A few dressed operators in place of all of T1 and T2: 8 electrons in 8 orbitals of silirane with its C1–Si bond stretched to 2.30 Å

Silirane (C₂H₆Si, SMILES C1C[SiH2]1, with its heavy atoms numbered from the left), with its C1–Si bond stretched from 1.88 to 2.30 Å. Bond lengths in Å: C1–C2 1.52; Si–H8, Si–H9 1.45. We keep 8 electrons in 8 localized RHF/6-31G* orbitals, and freeze the other 24. Filled in the mean field: 1 = σ(C1–C2), 2 = σ(Si–H8), 3 = σ(Si–H9), 4 = p(C1) + p(Si). Empty: 5 = σ*(C1–Si), 6 = σ*(Si–H8), 7 = σ*(Si–H9), 8 = σ*(C1–C2).

H = Σ h_pq E_pq + ½ Σ (pq|rs)(E_pq E_rs − δ_qr E_ps), where E_pq = a_p†a_q + b_p†b_q, and a and b annihilate up and down electrons. Our bounds are for this finite model, defined by these rounded integrals, with h_pq = h_qp, (pq|rs) = (qp|rs) = (rs|pq) and all others zero. Repulsion integrals under 12 were replaced by their mean field. All energies are in millihartree.
h11 = −2897, h22 = −2569, h33 = −2569, h44 = −2462, h55 = −2227, h66 = −1951, h77 = −1951, h88 = −1948, h12 = −1, h13 = −1, h14 = −176, h15 = −57, h18 = −98, h23 = −70, h24 = −31, h25 = 71, h26 = −115, h27 = −48, h34 = −31, h35 = 71, h36 = −48, h37 = −115, h46 = −32, h47 = −32, h48 = −15, h56 = 28, h57 = 28, h58 = −27, h67 = −51, h68 = −3, h78 = −3
(11|11) = 692, (11|22) = 190, (11|33) = 190, (11|44) = 372, (11|55) = 362, (11|66) = 211, (11|77) = 211, (11|88) = 626, (22|22) = 588, (22|33) = 265, (22|44) = 245, (22|55) = 271, (22|66) = 509, (22|77) = 293, (22|88) = 188, (33|33) = 588, (33|44) = 245, (33|55) = 271, (33|66) = 293, (33|77) = 509, (33|88) = 188, (44|44) = 417, (44|55) = 386, (44|66) = 257, (44|77) = 257, (44|88) = 368, (55|55) = 388, (55|66) = 279, (55|77) = 279, (55|88) = 364, (66|66) = 487, (66|77) = 309, (66|88) = 208, (77|77) = 487, (77|88) = 208, (88|88) = 619
(14|14) = 23, (15|15) = 15, (18|18) = 148, (25|25) = 16, (26|26) = 119, (27|27) = 18, (35|35) = 16, (36|36) = 18, (37|37) = 119, (45|45) = 115, (48|48) = 15, (56|56) = 17, (57|57) = 17, (58|58) = 18, (67|67) = 20
(11|15) = 30, (11|25) = −14, (11|26) = 23, (11|35) = −14, (11|37) = 23, (11|45) = 105, (11|67) = −23, (22|14) = 14, (22|26) = −78, (22|27) = −16, (22|36) = 38, (22|37) = 43, (22|45) = −64, (22|46) = 16, (22|56) = −12, (22|57) = 14, (22|67) = 18, (33|14) = 14, (33|26) = 43, (33|27) = 38, (33|36) = −16, (33|37) = −78, (33|45) = −64, (33|47) = 16, (33|56) = 14, (33|57) = −12, (33|67) = 18, (44|14) = 21, (44|15) = 13, (44|18) = 56, (44|25) = −22, (44|26) = 30, (44|35) = −22, (44|37) = 30, (44|45) = 60, (44|48) = 15, (44|56) = −17, (44|57) = −17, (44|58) = 17, (44|67) = −14, (55|14) = 17, (55|18) = 57, (55|25) = −14, (55|26) = 34, (55|35) = −14, (55|37) = 34, (55|45) = 49, (55|48) = 12, (55|58) = 16, (66|14) = 16, (66|26) = −73, (66|36) = 26, (66|37) = 41, (66|45) = −60, (66|46) = 12, (77|14) = 16, (77|26) = 41, (77|27) = 26, (77|37) = −73, (77|45) = −60, (77|47) = 12, (88|15) = 27, (88|25) = −13, (88|26) = 22, (88|35) = −13, (88|37) = 22, (88|45) = 111, (88|67) = −22
(14|15) = 13, (14|48) = 14, (14|58) = 16, (15|48) = 13, (15|58) = 13, (18|45) = 56, (18|58) = 13, (23|26) = 12, (23|37) = 12, (25|56) = 14, (26|27) = 12, (27|67) = 12, (35|57) = 14, (36|37) = 12, (36|67) = 12, (48|58) = 14

Can we bound the energy E of the lowest singlet to within 0.2 with a few well-chosen sums of cubic operators? The variational 2-RDM (two-electron reduced density matrix) lower bound, or bootstrap, is a semidefinite program. Its unknowns are the one- and two-body moments (expectation values), and it minimizes ⟨H⟩ under conditions that the true state meets. The moments that it finds, the minimizer, need not be those of any state. They can be taken real, and averaged over spin rotations. We start with the sum rules ⟨N⟩ = 8, ⟨E_pq N⟩ = 8⟨E_pq⟩ and ⟨S²⟩ = 0, and with ⟨O†O⟩ ≥ 0 for every O that removes two electrons (the P condition), adds two (Q) or moves one (G). The three-index conditions T1 and T2 are large, so we impose them only on a few chosen operators, such as eigenvectors of their matrices at the current minimizer. Each can give a separate inequality, or a row of a small matrix, which covers their combinations too. At each step we try further conditions, shortlist them by their results, and from that list keep the cheapest that meets the target, or else the cheapest that gains at least half as much as the best.

For orbital 1, say, α1 = a1†a1, β1 = b1†b1, α1′ = 1 − α1, n1 = E11, m1 = 2 − n1, S1 is its spin, and z1 and d1 project on zero and double occupation. A configuration lists the number of electrons in each orbital. The upper bound comes from a trial state, here the lowest singlet eigenvector, at −12790.567. Its main configurations, with their weights rounded down, are 22220000 93.4%, 22202000 3.6%, 20220200 0.76%, 22020020 0.76%, 02220002 0.58%, 12211001 0.34%. Numbers are computed in floating point unless they are called proved. Proved bounds are rounded outwards. Unproved energies and gains can be off by 1 in their last digit, as we round them so that they add up. Working uses the printed numbers, an expectation value given without working uses the unrounded moments, and a 0 may be a small number rounded.

Step 1. P, Q and G give −12793.763, which leaves a gap of 3.196. We show a few of the moments, rounded, in units of 10⁻⁴. We mostly pick ones that differ a lot from the trial state's, or that a test below depends on.
moment | meaning | trial state | minimizer
d8 | σ*(C1–C2) doubly occupied | 64 | 78
m1m2 | holes in σ(C1–C2) times holes in σ(Si–H8) | 3 | 188
m2n5 | holes in σ(Si–H8) times electrons in σ*(C1–Si) | 20 | 219
m3n5 | holes in σ(Si–H9) times electrons in σ*(C1–Si) | 20 | 219
E81² | a pair from σ(C1–C2) to σ*(C1–C2) | −1582 | −1683
E41E85 | electrons from σ(C1–C2) to orbital 4 and from σ*(C1–Si) to σ*(C1–C2) | −286 | −356
E51E84 | electrons from σ(C1–C2) to σ*(C1–Si) and from orbital 4 to σ*(C1–C2) | −32 | −175
Against the trial state, the minimizer changes the terms of H that move no electrons by +5.56. Among the others, it saves most on moving a pair from σ(C1–C2) to σ*(C1–C2) (−1.51), then two electrons from σ(C1–C2) and orbital 4 to σ*(C1–Si) and σ*(C1–C2) (−1.12), then a pair from orbital 4 to σ*(C1–Si) (−1.04).
With K = n5 + n6 + n7 + n8 electrons excited, ⟨K(K − 1)⟩/⟨K⟩ would be 1 for double excitations alone. It is 1.07 in the trial state and 2.27 in the minimizer, whose excitations come in larger bunches.

Erdahl's T1 condition is ⟨O†O + OO†⟩ ≥ 0 for any sum O of products of three annihilators. The three-body terms cancel. T2 is like T1, but for products of a creator followed by two annihilators.
We count one eigenvector for each spin multiplet, and mark the quartets with a star. T1's lowest eigenvalues are −66, −51, −46, −45, −41, −39, −38, −36*, −32*, −32, −31, −31*, −29, −28. T2's lowest eigenvalues are −141, −137, −109, −107, −97, −92, −91, −89, −66, −65, −62*, −60, −59, −55*. The lowest eigenvector of T2 begins 0.38 b5†b5b4 + 0.38 a5†a5b4 + 0.38 a4†b4a4 + 0.22 a4†b5a5 − 0.16 a5†b5a5. These terms carry 51% of its weight, and on their own give ⟨O†O + OO†⟩ = 1141, so the small terms are what makes it negative.

To find the numbered tests, we scan thousands of simple three-index inequalities at the minimizer, and pick a few that it breaks, favouring short ones with a large estimated gain.

(1) This tests the amplitude for moving a pair from orbital 4 to σ*(C1–Si) with the T2 operators u = b8†a1a8, v = b5†a4a8 and w = b4†a5a8, writing (u,v) for ⟨u†v + vu†⟩.
(u,u) = ⟨α1α8β8′ + α1′α8′β8⟩ = ⟨α8 − α1′α8 + α1′β8 − α8β8⟩ = 91 − 89 + 78 − 78 = 2
(v,v) = ⟨α4β5′α8 + α4′β5α8′⟩ = ⟨α8 + α4′β5 − α4′α8 − β5α8⟩ = 91 + 409 − 26 − 36 = 438
(w,w) = ⟨β4′α5α8 + β4α5′α8′⟩ = ⟨1 − β4′ − α5 − α8 + β4′α5 + β4′α8 + α5α8⟩ = 10000 − 424 − 436 − 91 + 409 + 36 + 24 = 9518
(u,v) = ⟨−a4†b8†b5a1⟩ = 68
(u,w) = ⟨−a5†b8†b4a1⟩ = 238
(v,w) = ⟨−a5†b5†b4a4⟩ = 1938
For O = 19u − 7v + w, (O,O) = 361(2) + 49(438) + 9518 − 266(68) + 38(238) − 14(1938) = −4474, which is impossible. The trial state gives 519.

T2′ extends T2 by letting each of its two squares add its own single annihilators, on any of the same orbitals, to O. Three sets in braces give the orbitals for each of O's three factors. Eigenvectors halfway to the trial state are taken at the mean of its moments and the minimizer's. Hastings's perturbative operators are [T, a_p] for empty p and [T†, a_p] for filled p, where T = ½ Σ (pi|qj) E_pi E_qj/(ε_i + ε_j − ε_p − ε_q), over filled i, j and empty p, q, has the double excitations of first-order perturbation theory, and ε is the diagonal of the Fock matrix.
A condition's cost is its number of Lagrange multipliers: one for an equation or inequality, and r(r + 1)/2 for each spin block with r rows, which makes 6304 for P, Q and G. Its gain is the rise in the bound when we add it and solve again.
To search for good orbitals for a type of condition, we estimate the gains of many choices, solve with up to three of the most promising, and list the best. Other candidates may just take the orbitals of a numbered test. In all we solve with 13 conditions, and list 12.
condition | cost | gain
(1) alone | 1 | 0.302
12 lowest T1 eigenvectors as separate inequalities | 12 | 0.120
12 lowest T2 eigenvectors as separate inequalities | 12 | 0.355
24 lowest T1 eigenvectors as separate inequalities | 24 | 0.147
12 lowest T1 eigenvectors as one matrix | 51 | 0.179
12 lowest T1 eigenvectors halfway to the trial state as one matrix | 58 | 0.695
12 lowest T2 eigenvectors as one matrix | 67 | 0.369
12 lowest T2 eigenvectors halfway to the trial state as one matrix | 78 | 1.026
24 lowest T2 eigenvectors as one matrix | 256 | 0.533
T2′ on the commutators [H, a_p] | 300 | 0.000
T2′ on the perturbative operators | 300 | 0.037
T2 on {1,8}†{1,8}{4,5,8} | 308 | 0.562
We keep the 12 lowest T1 eigenvectors halfway to the trial state as one matrix, and the gap falls to 2.501.

Step 2.
moment | meaning | trial state | minimizer
d8 | σ*(C1–C2) doubly occupied | 64 | 74
z1 | σ(C1–C2) empty | 64 | 72
m2n5 | holes in σ(Si–H8) times electrons in σ*(C1–Si) | 20 | 220
m3n5 | holes in σ(Si–H9) times electrons in σ*(C1–Si) | 20 | 220
E81E54 | electrons from σ(C1–C2) to σ*(C1–C2) and from orbital 4 to σ*(C1–Si) | −1008 | −1082
⟨K(K − 1)⟩/⟨K⟩ is 2.14, against 1.07 in the trial state.

T1's lowest eigenvalues are −69, −48, −41, −39, −38, −36, −35*, −35, −31*, −30, −29, −26, −25, −25. T2's lowest eigenvalues are −140, −133, −81, −80, −77, −75, −74, −72, −70, −65, −61*, −61, −58, −56. The lowest eigenvector of T2 begins 0.44 b5†b5b4 + 0.43 a5†a5b4 + 0.40 a4†b4a4 + 0.24 a4†b5a5 + 0.17 b2†b4b3 + 0.17 b3†b4b2. These terms carry 65% of its weight, and on their own give ⟨O†O + OO†⟩ = 1218.

(2) This tests the spins and occupations of σ(C1–C2), orbital 4 and σ*(C1–C2) with the T2 operators u = b1†a1a4 and v = b8†a4a8.
(u,u) = ⟨α1β1′α4 + α1′β1α4′⟩ = ⟨β1′ − α1′β1′ + α1′α4′ − β1′α4′⟩ = 92 − 72 + 10 − 29 = 1
(v,v) = ⟨α4α8β8′ + α4′α8′β8⟩ = ⟨α8 − α4′α8 + α4′β8 − α8β8⟩ = 88 − 15 + 24 − 74 = 23
(u,v) = ⟨a1†b8†b1a8⟩ = 12
For O = 2u − v, (O,O) = 4(1) + 23 − 4(12) = −21, which is impossible. The trial state gives 1.8.

We solve with 11 conditions, and list 10.
condition | cost | gain
lowest T2 eigenvector | 1 | 0.189
(2) alone | 1 | 0.100
12 lowest T1 eigenvectors as separate inequalities | 12 | 0.236
12 lowest T2 eigenvectors as separate inequalities | 12 | 0.388
12 lowest T1 eigenvectors as one matrix | 58 | 0.275
12 lowest T1 eigenvectors halfway to the trial state as one matrix | 58 | 0.559
12 lowest T2 eigenvectors as one matrix | 67 | 0.415
12 lowest T1 eigenvectors in one matrix with those kept | 220 | 0.357
24 lowest T2 eigenvectors as one matrix | 237 | 0.442
T2 on {4,5,7}†{2,3}{6,7} | 378 | 0.160
We keep the 12 lowest T2 eigenvectors as separate inequalities, and the gap falls to 2.113.

Step 3.
moment | meaning | trial state | minimizer
d5 | σ*(C1–Si) doubly occupied | 387 | 405
m2n5 | holes in σ(Si–H8) times electrons in σ*(C1–Si) | 20 | 111
m3n5 | holes in σ(Si–H9) times electrons in σ*(C1–Si) | 20 | 111
S1·S5 | spin correlation of σ(C1–C2) and σ*(C1–Si) | 8 | 18
E81² | a pair from σ(C1–C2) to σ*(C1–C2) | −1582 | −1652
⟨K(K − 1)⟩/⟨K⟩ is 1.47, against 1.07 in the trial state.

T1's lowest eigenvalues are −25, −20, −20, −18, −17, −17, −16, −16*, −15, −15, −14, −14, −14*, −12. T2's lowest eigenvalues are −36, −35, −32, −32, −32, −30, −29, −29, −28, −26, −26, −25, −24, −24. The lowest eigenvector of T2 begins 0.33 a5†b5a5 − 0.26 a4†b5a4 − 0.24 a5†a5b4 − 0.22 a5†a8b5 − 0.19 b4†b5b4. These terms carry 32% of its weight, and on their own give ⟨O†O + OO†⟩ = 2005.

(3) This tests the spins and occupations of σ(C1–C2), σ*(C1–Si) and σ*(C1–C2) with the T2 operators u = b1†a1a8 and v = b5†a5a8.
(u,u) = ⟨α1β1′α8 + α1′β1α8′⟩ = ⟨α1′ − α1′β1′ − α1′α8 + β1′α8⟩ = 92 − 72 − 86 + 74 = 8
(v,v) = ⟨α5β5′α8 + α5′β5α8′⟩ = ⟨β5 − α5β5 + α5α8 − β5α8⟩ = 421 − 405 + 17 − 30 = 3
(u,v) = ⟨−a1†b5†b1a5⟩ = 12
For O = u − v, (O,O) = 8 + 3 − 2(12) = −13, which is impossible. The trial state gives 7.6. Mixing in 13/20.6 ≈ 63% of the trial state would repair it, so alone it can close at most that much of the gap.

We solve with 12 conditions, and list 11.
condition | cost | gain
lowest T2 eigenvector | 1 | 0.117
(3) alone | 1 | 0.045
12 lowest T1 eigenvectors as separate inequalities | 12 | 0.241
12 lowest T2 eigenvectors as separate inequalities | 12 | 0.321
24 lowest T1 eigenvectors as separate inequalities | 24 | 0.274
12 lowest T1 eigenvectors as one matrix | 67 | 0.354
12 lowest T2 eigenvectors as one matrix | 78 | 0.442
12 lowest T1 eigenvectors in one matrix with those kept | 237 | 0.518
12 lowest T2 eigenvectors in one matrix with those kept | 277 | 0.498
T2′ on the perturbative operators | 300 | 0.040
T2 on {1,4,5}†{1,4}{5,8} | 378 | 0.254
We keep the 12 lowest T2 eigenvectors as separate inequalities, and the gap falls to 1.792.

Step 4.
moment | meaning | trial state | minimizer
z1 | σ(C1–C2) empty | 64 | 72
m2m3 | holes in σ(Si–H8) times holes in σ(Si–H9) | 4 | 54
m3n5 | holes in σ(Si–H9) times electrons in σ*(C1–Si) | 20 | 76
S1·S4 | spin correlation of σ(C1–C2) and orbital 4 | −25 | −29
E51E84 | electrons from σ(C1–C2) to σ*(C1–Si) and from orbital 4 to σ*(C1–C2) | −32 | −106
Against the trial state, the minimizer changes the terms of H that move no electrons by +2.89. Among the others, it saves most on moving two electrons from σ(C1–C2) and orbital 4 to σ*(C1–Si) and σ*(C1–C2) (−0.91), then a pair from σ(C1–C2) to σ*(C1–C2) (−0.75), then a pair from σ(Si–H9) to σ*(Si–H9) (−0.44).
⟨K(K − 1)⟩/⟨K⟩ is 1.40, against 1.07 in the trial state.

T1's lowest eigenvalues are −22, −20, −18, −17, −16, −15, −15, −14, −13, −12, −11, −11*, −10, −9.7. T2's lowest eigenvalues are −31, −29, −29, −28, −27, −26, −25, −25, −24, −24, −23, −22, −21, −21. The lowest eigenvector of T2 begins 0.31 a4†a8b1 + 0.23 a4†a8b4 − 0.21 a4†b8a1 + 0.20 a8†b8a4 − 0.20 a4†a5b4. These terms carry 27% of its weight, and on their own give ⟨O†O + OO†⟩ = 7.

(4) This tests the spins and occupations of σ(C1–C2), orbital 4 and σ*(C1–C2) with the T2 operators u = b1†a1a4, v = b8†a4a8 and w = b4†a1a4.
(u,u) = ⟨α1β1′α4 + α1′β1α4′⟩ = ⟨β1′ − α1′β1′ + α1′α4′ − β1′α4′⟩ = 0
(v,v) = ⟨α4α8β8′ + α4′α8′β8⟩ = ⟨α8 − α4′α8 + α4′β8 − α8β8⟩ = 25
(w,w) = ⟨α1α4β4′ + α1′α4′β4⟩ = ⟨β4′ + α1′α4′ − α1′β4′ − α4′β4′⟩ = 7
(u,v) = ⟨a1†b8†b1a8⟩ = 12
(u,w) = ⟨−b4†b1 + b4†b1α1′ + b4†b1α4′⟩ = −3
(v,w) = ⟨a8†b4†b8a1⟩ = 0
For O = 4u − 2v + w, (O,O) = 16(0) + 4(25) + 7 − 16(12) + 8(−3) − 4(0) = −109, which is impossible. The trial state gives 9.9.

Braces limit O to some orbitals.
We solve with 11 conditions, and list 10.
condition | cost | gain
(4) alone | 1 | 0.065
12 lowest T1 eigenvectors as separate inequalities | 12 | 0.104
12 lowest T2 eigenvectors as separate inequalities | 12 | 0.149
12 lowest T1 eigenvectors as one matrix | 67 | 0.159
12 lowest T2 eigenvectors as one matrix | 78 | 0.234
12 lowest T2 eigenvectors halfway to the trial state as one matrix | 78 | 0.302
24 lowest T1 eigenvectors as one matrix | 220 | 0.233
T1 on {1,4,5,8} | 220 | 0.422
12 lowest T1 eigenvectors in one matrix with those kept | 237 | 0.255
12 lowest T2 eigenvectors in one matrix with those kept | 631 | 0.414
We keep the 12 lowest T2 eigenvectors halfway to the trial state as one matrix, and the gap falls to 1.490.

Step 5.
moment | meaning | trial state | minimizer
m3n8 | holes in σ(Si–H9) times electrons in σ*(C1–C2) | 3 | 59
m4n7 | holes in orbital 4 times electrons in σ*(Si–H9) | 17 | 81
S5·S8 | spin correlation of σ*(C1–Si) and σ*(C1–C2) | −19 | −26
E14E85 | electrons from orbital 4 to σ(C1–C2) and from σ*(C1–Si) to σ*(C1–C2) | −20 | −41
E51E84 | electrons from σ(C1–C2) to σ*(C1–Si) and from orbital 4 to σ*(C1–C2) | −32 | −133
⟨K(K − 1)⟩/⟨K⟩ is 1.42, against 1.07 in the trial state.

T1's lowest eigenvalues are −17, −15, −14, −14, −13, −12, −11, −11, −10, −9.7, −9.4*, −8.6, −8.5*, −8.1*. T2's lowest eigenvalues are −29, −28, −27, −25, −24, −23, −22, −21, −21, −20, −20, −19, −18, −18. The lowest eigenvector of T2 begins 0.31 a4†b5a4 + 0.30 b5†b5b4 + 0.29 a5†a5b4 + 0.21 b4†b5b4 + 0.19 b6†b5b4. These terms carry 35% of its weight, and on their own give ⟨O†O + OO†⟩ = 2706.

(5) This tests the amplitude for moving two electrons from orbital 4 and σ*(C1–Si) to σ(C1–C2) and σ*(C1–C2) with the T2 operators u = b4†a1a8 and v = b8†a5a8.
(u,u) = ⟨α1β4′α8 + α1′β4α8′⟩ = ⟨α1′ − α1′β4′ − α1′α8 + β4′α8⟩ = 92 − 27 − 83 + 19 = 1
(v,v) = ⟨α5α8β8′ + α5′α8′β8⟩ = ⟨β8 + α5α8 − α5β8 − α8β8⟩ = 86 + 9 − 26 − 68 = 1
(u,v) = ⟨−a1†b8†b4a5⟩ = 7
For O = u − v, (O,O) = 1 + 1 − 2(7) = −12, which is impossible. The trial state gives 2.

We solve with 11 conditions, and list 10.
condition | cost | gain
lowest T1 eigenvector | 1 | 0.025
(5) with any coefficients | 3 | 0.050
12 lowest T1 eigenvectors as separate inequalities | 12 | 0.073
12 lowest T2 eigenvectors as separate inequalities | 12 | 0.098
12 lowest T1 eigenvectors as one matrix | 67 | 0.101
12 lowest T2 eigenvectors as one matrix | 78 | 0.120
12 lowest T2 eigenvectors halfway to the trial state as one matrix | 78 | 0.205
12 lowest T1 eigenvectors in one matrix with those kept | 237 | 0.162
T1 on {8}{3,4,5}{1,5,6,8} | 246 | 0.144
12 lowest T2 eigenvectors in one matrix with those kept | 1129 | 0.313
We keep the 12 lowest T2 eigenvectors halfway to the trial state as one matrix, and the gap falls to 1.285.

Step 6.
moment | meaning | trial state | minimizer
d8 | σ*(C1–C2) doubly occupied | 64 | 68
m2n5 | holes in σ(Si–H8) times electrons in σ*(C1–Si) | 20 | 76
n5n6 | electrons in σ*(C1–Si) times electrons in σ*(Si–H8) | 15 | 65
S5·S8 | spin correlation of σ*(C1–Si) and σ*(C1–C2) | −19 | −26
E51E84 | electrons from σ(C1–C2) to σ*(C1–Si) and from orbital 4 to σ*(C1–C2) | −32 | −128
⟨K(K − 1)⟩/⟨K⟩ is 1.27, against 1.07 in the trial state.

T1's lowest eigenvalues are −11, −11, −9.4, −8.7, −8.4, −7.7, −7.7, −7.4*, −7.3, −7.1, −6.4, −6.4*, −5.9, −5.8. T2's lowest eigenvalues are −20, −18, −16, −16, −15, −15, −14, −14, −13, −13*, −13, −13, −13, −12. The lowest eigenvector of T2 begins 0.30 a5†a5b4 + 0.22 a4†b5a4 + 0.22 b5†b5b4 + 0.20 b4†b5b4 + 0.17 a4†b4a4. These terms carry 26% of its weight, and on their own give ⟨O†O + OO†⟩ = 2065.

(6) This tests the spins and occupations of σ(C1–C2), σ*(C1–Si) and σ*(C1–C2) with the T2 operators u = b8†a5a8 and v = b1†a1a5.
(u,u) = ⟨α5α8β8′ + α5′α8′β8⟩ = ⟨β8 + α5α8 − α5β8 − α8β8⟩ = 86 + 6 − 23 − 68 = 1
(v,v) = ⟨α1β1′α5 + α1′β1α5′⟩ = ⟨α1′ − α1′β1′ − α1′α5 + β1′α5⟩ = 92 − 68 − 18 + 23 = 29
(u,v) = ⟨a1†b8†b1a8⟩ = 12
For O = 2u − v, (O,O) = 4(1) + 29 − 4(12) = −15, which is impossible. The trial state gives 4.3. So alone it can close at most 15/19.3 ≈ 78% of the gap.

We solve with 11 conditions, and list 10.
condition | cost | gain
(6) alone | 1 | 0.031
12 lowest T1 eigenvectors as separate inequalities | 12 | 0.053
12 lowest T2 eigenvectors as separate inequalities | 12 | 0.044
12 lowest T1 eigenvectors as one matrix | 58 | 0.082
12 lowest T2 eigenvectors as one matrix | 67 | 0.063
T2 on {1,4,5,8}†{8}{1,4} | 172 | 0.094
24 lowest T1 eigenvectors as one matrix | 205 | 0.162
12 lowest T1 eigenvectors in one matrix with those kept | 220 | 0.118
24 lowest T2 eigenvectors as one matrix | 237 | 0.105
12 lowest T2 eigenvectors in one matrix with those kept | 1714 | 0.298
We keep the 24 lowest T1 eigenvectors as one matrix, and the gap falls to 1.123.

We stop here, at our limit of six steps.

These six additions cost 443, and fall short of the target. Leaving out each addition in turn would lose 0.269, 0.000, 0.145, 0.363, 0.279 and 0.162. For comparison, P, Q and G would leave 0.502 with all of T1 at a cost of 15792, or 0.030 with all of T2′ at a cost of 164856.

For the conditions that we kept, the Lagrange multipliers write H as a constant plus terms with nonnegative expectation values (a sum-of-squares certificate, too long to print). Rounding them and the trial state, checking in exact arithmetic and rounding the result outwards proves −12791.691 ≤ E ≤ −12790.566.
Evaluating the certificate in the trial state shows where the remaining gap is, rounded so as to add up: 0.072 in P, 0.143 in Q, 0.451 in G, 0.078 in step 1's addition, 0.111 in step 3's addition, 0.069 in step 4's addition, 0.096 in step 5's addition and 0.103 in step 6's addition. The other condition has under 0.001.